Raising a lower bound with dressed operators: 4 electrons in 4 orbitals of CAs⁺ at 1.65 Å

CAs⁺, with its nuclei 1.65 Å apart along z. We keep 4 electrons in 4 localized ROHF/def2-SVP orbitals of the triplet, and freeze the other 34. Filled in the mean field: 1 = πx(C–As). Half filled: 2 = sp(C), 3 = πy(C–As). Empty: 4 = πx*(C–As).

Let a_p and b_p remove an up and a down electron from orbital p, and E_pq = a_p†a_q + b_p†b_q. Then H = Σ h_pq E_pq + ½ Σ (pq|rs) (E_pq E_rs − δ_qr E_ps) is defined by these rounded integrals, with h_pq = h_qp and (pq|rs) = (qp|rs) = (rs|pq). Any others are set to zero. That can drop small repulsion integrals, apart from their mean field, which we add to h. With that and the rounding, this H is only a model of the active space. Energies are in millihartree.
h11 = −1815, h22 = −2009, h33 = −1917, h44 = −1604, h14 = −254
(11|11) = 401, (11|22) = 382, (11|33) = 385, (11|44) = 389, (22|22) = 629, (22|33) = 449, (22|44) = 414, (33|33) = 464, (33|44) = 385, (44|44) = 403
(12|12) = 20, (13|13) = 17, (14|14) = 116, (23|23) = 32, (24|24) = 35, (34|34) = 13
(11|14) = 43, (22|14) = 142, (33|14) = 84, (44|14) = 60
(12|24) = 23, (13|34) = 7

E₀ is the lowest energy of this finite-basis H for 4 electrons with total spin 1. ⟨H⟩ is linear in the moments γ_pq = ⟨E_pq⟩ and Γ(pq|rs) = ⟨E_pq E_rs⟩ − δ_qr γ_ps, the spin-free one- and two-electron reduced density matrices (RDMs). As H is real, we can take the state to be real, with γ_pq = γ_qp and Γ(pq|rs) = Γ(rs|pq) = Γ(qp|sr). Minimizing ⟨H⟩ over all values of the moments that meet a chosen set of necessary conditions is a semidefinite program, and gives a lower bound (the variational 2-RDM method, or bootstrap).

Our operators are the excitations E_pq, the triplet excitations M_pq = √6 b_p†a_q, the singlet pairs S_pq = b_q a_p + b_p a_q, the triplet pairs T_pq = √6 a_q a_p, the hole pairs S† and T†, and c_p = √2 a_p and c†. The square roots only clear fractions. Averaging a state over all directions of its spin leaves γ and Γ unchanged, so we always do so, for trial states too. Then γ and Γ determine the averages of our operators' products. Normal ordering gives
⟨S_pq†S_rs⟩ = Γ(pr|qs) + Γ(ps|qr)
For holes, add 2δ_pq w_rs + 2δ_rs w_pq − δ_ps w_rq − δ_rq w_ps to each Γ(pq|rs), where w = δ − γ.

The N-representability conditions that we impose are:
- Sum rules, two for the number of electrons and one for the total spin: Σ γ_pp = 4, Σ_r Γ(pq|rr) = 3γ_pq and Σ Γ(pq|qp) = −4.
- Box bounds: 0 ≤ γ_pp ≤ 2, 0 ≤ Γ(pp|qq) ≤ 4, and any other γ is within ±1 and Γ within ±2.
- ⟨A†A⟩ ≥ 0 for each single operator A above.
- The square O†O has ⟨O†O⟩ ≥ 0 for every real combination O of the operators in a chosen basis, so that their moment matrix ⟨A†B⟩ is positive semidefinite. It has a block for each type of operator, and the constant 1 counts as type E. Complete blocks give the P (S, T), Q (S†, T†) and G (E, M) conditions.

This H is small enough to diagonalize, so we do that first. To make a trial state, we take the main kets of the exact lowest state, and optimize and round their amplitudes. This trial state, which we don't normalize, gives an upper bound. In its kets, pq creates the singlet pair a_p†b_q† + a_q†b_p†, pp creates a_p†b_p†, and a lone p creates a_p†.
ψ = 50|11 2 3⟩ − 12|44 2 3⟩ + 6|12 3 4⟩ − 4|34 1 2⟩
Its energy is U ≈ −5275.221, and its correlation energy, counted from its first ket, is 34. The orbitals hold 1.86, 1.00, 1.00 and 0.14 electrons. By the gap we mean U minus the lower bound, and by a gain or loss a rise or fall of the lower bound. We also solve with complete blocks beforehand, and use that bound and E₀ to judge our progress and decide when to stop.

We start with these operators in the basis:
Complete blocks: E, M
The bound is then −5292.12.

The solver's cost grows with the size of the moment matrix, so here we add dressed operators: fixed combinations of up to 5 terms, each of which takes only one row. To find candidates, we take the matrix that each block would have if it were complete, as 1 − θ times its value at the minimizer plus θ times its value in ψ. We search it for small submatrices with a negative eigenvalue, and round the lowest eigenvectors of the most promising. There are three ways to use each: imposing only its own square, adding it to the basis as one operator, so that it can mix with the others in its block, and adding each of its terms separately. Each way includes the one before. At each step we try each candidate as one operator, and keep the one that gains most. Afterwards we compare the three ways for the winner and a random sample of the others. Choices are made before rounding, and ties or very near ties are broken arbitrarily. Gains, losses and computed bounds follow from the rounded gaps, so a very small gain or loss shows as zero. Moments, matrix entries, weights and other diagnostics are each rounded from unrounded values, so they can disagree in the last digits, or show as zero when small. Numbers are computed in floating point unless they are called proved. Proved bounds are rounded outwards, and the windows between them come from the printed numbers, as do percentages. By the minimizer we mean the optimal moments, taken near their analytic centre if they aren't unique.

The dual solution is a certificate: it writes ⟨H⟩ as the bound plus nonnegative terms, such as weighted squares. A term's slack is its value in ψ, so the slacks add up to the gap and show where the bound, or ψ, falls short. In a tight certificate, an operator's square can therefore have a large weight only if the operator nearly annihilates ψ. A certificate's split into squares isn't unique, so squares that we quote in different places can come from different splits.

Step 1. The gap is 16.90. We try 8 candidates, and show 6.
The off-diagonal moments that lower the minimizer's energy most, relative to ψ, are Γ(14|22) = −0.02 (0.03 in ψ; coefficient 284 in ⟨H⟩, counting every term with this moment), Γ(24|24) = −0.36 (0.00 in ψ; coefficient 35 in ⟨H⟩) and Γ(14|14) = −0.53 (−0.44 in ψ; coefficient 116 in ⟨H⟩).
The minimizer has Γ(24|24) = −0.36 (0.00 in ψ; coefficient 35 in ⟨H⟩), Γ(13|13) = −0.41 (0.00 in ψ; coefficient 17 in ⟨H⟩), Γ(34|34) = −0.14 (0.00 in ψ; coefficient 13 in ⟨H⟩), Γ(11|11) = 1.55, Γ(12|12) = −0.21, Γ(14|14) = −0.53, Γ(22|22) = 0.11, Γ(23|23) = −0.09, Γ(33|33) = 0.09 and Γ(44|44) = 0.16. For O = S44 + 0.9 S22 + 0.7 S33 + 0.5 S11,
⟨O†O⟩ = 2Γ(44|44) + 1.62Γ(22|22) + 0.98Γ(33|33) + 0.5Γ(11|11) + 3.6Γ(24|24) + 2.8Γ(34|34) + 2Γ(14|14) + 2.52Γ(23|23) + 1.8Γ(12|12) + 1.4Γ(13|13) = 1.36 (diagonal) − 3.93 (cross terms) = −2.57, against 0.25 in ψ.
θ | O | ⟨O†O⟩ | in ψ | gain from its square | as one operator | as separate terms
0 | S44 + 0.9 S22 + 0.7 S33 + 0.5 S11 | −2.6 | 0.25 | 8.92 | 8.92 | 9.39
0.7 | S44 + 0.8 S22 + 0.6 S33 + 0.3 S11 | −2.0 | 0.01 | 8.90 | 8.90 | 9.39
0.7 | S44 + 0.9 S22 + 0.3 S11 | −1.4 | 0.01 | 5.45 | 5.45 | 5.79
0 | S33† + 0.9 S11† | −1.4 | 0.17 | 3.66 | 3.66 | 4.19
0.7 | S11† + 0.8 S33† + 0.7 S22† + 0.3 S44† | −2.7 | 0.01 | 7.79 | 7.79 | 9.86
0.7 | S11† + S33† + 0.3 S44† | −2.0 | 0.01 | 5.47 | 5.47 | 6.24
We keep S44 + 0.9 S22 + 0.7 S33 + 0.5 S11. To see why S44 and S11 go together, note that S44|44 2 3⟩ = S11|11 2 3⟩. These kets have amplitudes −12 and 50 in ψ, so they cancel in S44 + 0.24 S11. Its square averages to 0 in ψ, against 0.21 for S44 alone.

Step 2. The gap is 7.98. We try 10 candidates, and show 5.
Slack in each block or other part of the certificate, leaving out any that rounds to zero: single operators 0.2, E 5.0, M 1.5, S 1.3.
Terms with most slack, taking at most one from each block: the square of E13 + 0.7 E34 + 0.41 E31 + 0.03 E43 with weight 12 has 2.0; the square of M14 − 0.25 M41 − 0.12 M22 + 0.07 M44 + … with weight 51 has 1.4; the square of S44 + 0.9 S22 + 0.7 S33 + 0.5 S11 with weight 5.1 has 1.3.
The minimizer has Γ(22|44) = 0.064 (0.14 in ψ), Γ(14|22) = −0.017 (0.03 in ψ; coefficient 284 in ⟨H⟩), Γ(11|22) = 1.94, Γ(12|21) = −0.93, Γ(12|24) = −0.253 and Γ(24|42) = −0.035. For O = S24 + 0.3 S12,
⟨O†O⟩ = [Γ(22|44) + Γ(24|42)] + 0.09[Γ(11|22) + Γ(12|21)] + 0.6[Γ(12|24) + Γ(14|22)] = 0.029 + 0.091 − 0.162 = −0.042, against 0.035 in ψ.
θ | O | ⟨O†O⟩ | in ψ | gain from its square | as one operator | as separate terms
0 | S44 − 0.8 S33 + 0.4 S22 + 0.1 S11 | −0.23 | 0.071 | 0.04 | 0.05 | 0.47
0.7 | S44 − 0.6 S33 + 0.4 S22 + 0.2 S11 | −0.19 | 0.006 | 0.04 | 0.04 | 0.47
0 | S24 + 0.3 S12 | −0.042 | 0.035 | 0.19 | 0.19 | 0.23
0 | S11† + S33† + 0.2 S44† | −1.0 | 0.01 | 1.07 | 1.07 | 1.25
0.7 | S33† + 0.5 S11† | −0.48 | 0.052 | 1.07 | 1.07 | 1.19
We keep S11† + S33† + 0.2 S44†. Note that S11†|44 2 3⟩ = S44†|11 2 3⟩. These kets have amplitudes −12 and 50 in ψ, so they cancel in S11† + 0.24 S44†. Its square averages to 0 in ψ, against 0.21 for S11† alone.

Step 3. The gap is 6.91. We try 7 candidates, and show 5.
The minimizer has Γ(11|33) = 1.80 (1.86 in ψ) and Γ(13|31) = −0.96 (−0.91 in ψ; coefficient 17 in ⟨H⟩). For A = S13† and B = S34†,
⟨A†A⟩ = 2 − γ11 − γ33 + Γ(11|33) + Γ(13|31) = 0
⟨A†B⟩ = −γ14 + Γ(13|34) + Γ(14|33) = −0.20, ⟨B†B⟩ = 2 − γ33 − γ44 + Γ(33|44) + Γ(34|43) = 0.95
So O = A + 0.2B has ⟨O†O⟩ = −0.042, against 0.039 in ψ.
θ | O | ⟨O†O⟩ | in ψ | gain from its square | as one operator | as separate terms
0 | S33 − 0.7 S44 | −0.30 | 0.10 | 0.20 | 0.98 | 1.20
0 | S44 + 0.7 S22 − 0.7 S33 + 0.3 S11 | −0.80 | 0.013 | 0.53 | 0.74 | 1.26
0.7 | S33 − S44 − 0.2 S11 | −0.57 | 0.006 | 0.36 | 0.78 | 1.26
0 | S22 + S44 + 0.3 S11 | −0.57 | 0.013 | 0.81 | 1.04 | 1.26
0 | S13† + 0.2 S34† | −0.042 | 0.039 | 0.32 | 0.32 | 0.33
We keep S22 + S44 + 0.3 S11.

Step 4. The gap is 5.87. We try 8 candidates, and show 5.
Terms with most slack: the square of E24 + 0.68 E12 + 0.29 E21 + 0.24 E42 with weight 30 has 1.6; the square of M14 − 0.25 M41 − 0.13 M22 − 0.05 M33 + … with weight 48 has 1.2.
The minimizer has γ22 = 1.030 (1.000 in ψ) and Γ(12|42) = −0.04 (0.00 in ψ; coefficient 46 in ⟨H⟩). For A = S22†, B = S33†, C = S14† and D = S11†,
⟨A†A⟩ = 4 − 4γ22 + 2Γ(22|22) = 0
⟨A†B⟩ = 2Γ(23|23) = −0.07, ⟨B†B⟩ = 4 − 4γ33 + 2Γ(33|33) = 0
⟨A†C⟩ = 2Γ(12|42) = −0.08, ⟨B†C⟩ = 2Γ(13|43) = −0.01, ⟨C†C⟩ = 2 − γ11 − γ44 + Γ(11|44) + Γ(14|41) = 0.04
⟨A†D⟩ = 2Γ(12|12) = 0.05, ⟨B†D⟩ = 2Γ(13|13) = 0.02, ⟨C†D⟩ = −2γ14 + 2Γ(11|14) = 0.02, ⟨D†D⟩ = 4 − 4γ11 + 2Γ(11|11) = 0.23
So O = A + 0.7B + 0.6C − 0.2D has ⟨O†O⟩ = −0.21, against 0.005 in ψ.
θ | O | ⟨O†O⟩ | in ψ | gain from its square | as one operator | as separate terms
0 | S14 + 0.7 S22 + 0.5 S33 | −0.10 | 0.001 | 0.17 | 0.26 | 0.67
0 | S13† + 0.2 S34† | −0.036 | 0.039 | 0.25 | 0.25 | 0.28
0 | S22† + 0.7 S33† + 0.6 S14† − 0.2 S11† | −0.21 | 0.005 | 0.18 | 0.48 | 0.90
0.7 | S22† + 0.7 S33† + 0.6 S14† − 0.1 S11† | −0.20 | 0.001 | 0.28 | 0.48 | 0.90
0 | S22† + 0.7 S33† + 0.6 S14† | −0.19 | 0.001 | 0.41 | 0.47 | 0.77
We keep S22† + 0.7 S33† + 0.6 S14† − 0.1 S11†. Since S14† puts an electron into the nearly full πx(C–As), it nearly annihilates ψ, and its square averages to only 0.0015 there.

Step 5. The gap is 5.39. We try 6 candidates, and show 5.
The minimizer has Γ(13|43) = 0.014 (0.000 in ψ; coefficient 14 in ⟨H⟩), Γ(11|44) = 0.008 (0.038 in ψ), Γ(14|41) = −0.008 and Γ(33|33) = 0.001. For O = S14 − S33,
⟨O†O⟩ = [Γ(11|44) + Γ(14|41)] + 2Γ(33|33) − 4Γ(13|43) = 0.000 + 0.002 − 0.056 = −0.054, against 0.0015 in ψ.
θ | O | ⟨O†O⟩ | in ψ | gain from its square | as one operator | as separate terms
0 | S24 + 0.3 S12 | −0.035 | 0.035 | 0.37 | 0.37 | 0.38
0 | S33 + 0.8 S44 + 0.2 S11 | −0.16 | <0.001 | 0.23 | 0.39 | 0.41
0 | S14 − S33 | −0.054 | 0.0015 | 0.14 | 0.38 | 0.56
0 | S13† + 0.2 S34† | −0.044 | 0.039 | 0.37 | 0.37 | 0.38
0.7 | S22† + 0.9 S14† − 0.1 S11† | −0.038 | 0.0001 | 0.06 | 0.10 | 0.42
We keep S33 + 0.8 S44 + 0.2 S11.

Step 6. The gap is 5.00. We try 8 candidates, and show 5.
Slack by part: single operators 0.5, E 2.5, M 1.9, S 0.1.
The minimizer has Γ(12|24) = −0.337 (−0.26 in ψ; coefficient 46 in ⟨H⟩), Γ(22|44) = 0.110 (0.143 in ψ), Γ(11|22) = 1.90, Γ(12|21) = −0.86, Γ(14|22) = 0.029 and Γ(24|42) = −0.057. For O = S24 + 0.3 S12,
⟨O†O⟩ = [Γ(22|44) + Γ(24|42)] + 0.09[Γ(11|22) + Γ(12|21)] + 0.6[Γ(12|24) + Γ(14|22)] = 0.053 + 0.094 − 0.185 = −0.038, against 0.035 in ψ.
θ | O | ⟨O†O⟩ | in ψ | gain from its square | as one operator | as separate terms
0 | S24 + 0.3 S12 | −0.038 | 0.035 | 0.46 | 0.46 | 0.47
0.7 | S14 − 0.4 S33 + 0.3 S22 + 0.1 S44 | −0.015 | 0.0001 | 0.05 | 0.12 | 0.28
0.7 | S14 + 0.3 S22 + 0.1 S44 | −0.011 | 0.0001 | 0.05 | 0.10 | 0.28
0 | S14 + 0.1 S44 | −0.0017 | 0.00006 | 0.01 | 0.11 | 0.28
0 | S13† + 0.2 S34† | −0.046 | 0.039 | 0.38 | 0.38 | 0.39
We keep S24 + 0.3 S12. Note that S24|12 3 4⟩ = −S12|11 2 3⟩ and S24|34 1 2⟩ = S12|11 2 3⟩. In ψ, |12 3 4⟩, |34 1 2⟩ and |11 2 3⟩ have amplitudes 6, −4 and 50, so they cancel in S24 + 0.2 S12. Its square averages to 0.034 in ψ, against 0.089 for S24 alone.

Step 7. The gap is 4.54. We try 8 candidates, and show 6.
The minimizer has Γ(12|42) = −0.022 (0.000 in ψ; coefficient 46 in ⟨H⟩), Γ(11|44) = 0.003 (0.04 in ψ), Γ(14|41) = −0.003 and Γ(22|22) = 0.027. For O = S14 + 0.6 S22,
⟨O†O⟩ = [Γ(11|44) + Γ(14|41)] + 0.72Γ(22|22) + 2.4Γ(12|42) = 0.000 + 0.019 − 0.053 = −0.034, against 0.0015 in ψ.
θ | O | ⟨O†O⟩ | in ψ | gain from its square | as one operator | as separate terms
0 | S14 + 0.6 S22 − 0.4 S33 + 0.2 S44 | −0.057 | 0.0029 | 0.32 | 0.71 | 0.82
0 | S14 + 0.6 S22 | −0.034 | 0.0015 | 0.17 | 0.30 | 0.82
0.7 | S14 + 0.6 S22 − 0.4 S33 + 0.1 S44 | −0.055 | 0.0001 | 0.31 | 0.65 | 0.82
0 | S14 + 0.6 S22 + 0.2 S44 | −0.045 | 0.0029 | 0.28 | 0.37 | 0.82
0 | S22† + 0.9 S14† − 0.4 S33† | −0.088 | 0.0012 | 0.31 | 0.34 | 0.47
0 | S22† + 0.9 S14† | −0.072 | 0.0012 | 0.29 | 0.32 | 0.39
We keep S14 + 0.6 S22 − 0.4 S33 + 0.2 S44. Since S14 takes an electron from the nearly empty πx*(C–As), it nearly annihilates ψ, and its square averages to only 0.0015 there.

With 7 dressed operators, the bound is −5279.05 and the gap is 3.83. We stop here, because the gap meets our target of 4.12. We did try 9 more candidates, which would have gained up to 0.14, but we leave them out. The operators' squares alone would leave a gap of 5.74, and their separate terms (12 operators) would leave 3.50.
For comparison, a greedy search with up to 7 plain operators picks these, with the gap after each: S11†, S22†, S33† and S44† → 7.04; S11, S22 and S44 → 5.65.

Completing every block, which gives all of P, Q and G, would leave a gap of 3.49. Adding the T1 and T2 conditions as well, ⟨O†O + OO†⟩ ≥ 0 for every cubic O, would leave 0.128.

The sum-of-squares certificate for the conditions that we chose, rounded to rational numbers and verified in exact arithmetic, proves E₀ ≥ −5279.05. These are some of its main squares:
weight | operator | slack
118 | S14 − 0.14 S44 + 0.06 S22 − 0.05 S11 + … | 0.0001
89 | E11 + 0.93 E44 + 0.66 E33 − 2.63 + … | 0.10
55 | M14 − 0.24 M41 − 0.22 M44 − 0.13 M22 + … | 1.44
7.0 | E13 − 0.32 E34 + 0.24 E43 − 0.05 E31 | 0.30
6.3 | E12 + 0.63 E24 + 0.32 E42 + 0.21 E21 | 0.31
4.8 | E34 + 0.21 E31 + … | 0.18
The sum E11 + E44 counts the electrons in πx(C–As) and πx*(C–As) together, and that number fluctuates much less than its parts: its variance is 0 in ψ, against 0.23 for E11 alone.

With the trial state, we have proved −5279.05 ≤ E₀ ≤ −5275.22, a window of 3.83, or 11% of ψ's correlation energy. Our earlier diagonalization gave E₀ ≈ −5275.35, so the lower bound is off by 3.70 and the upper by 0.13.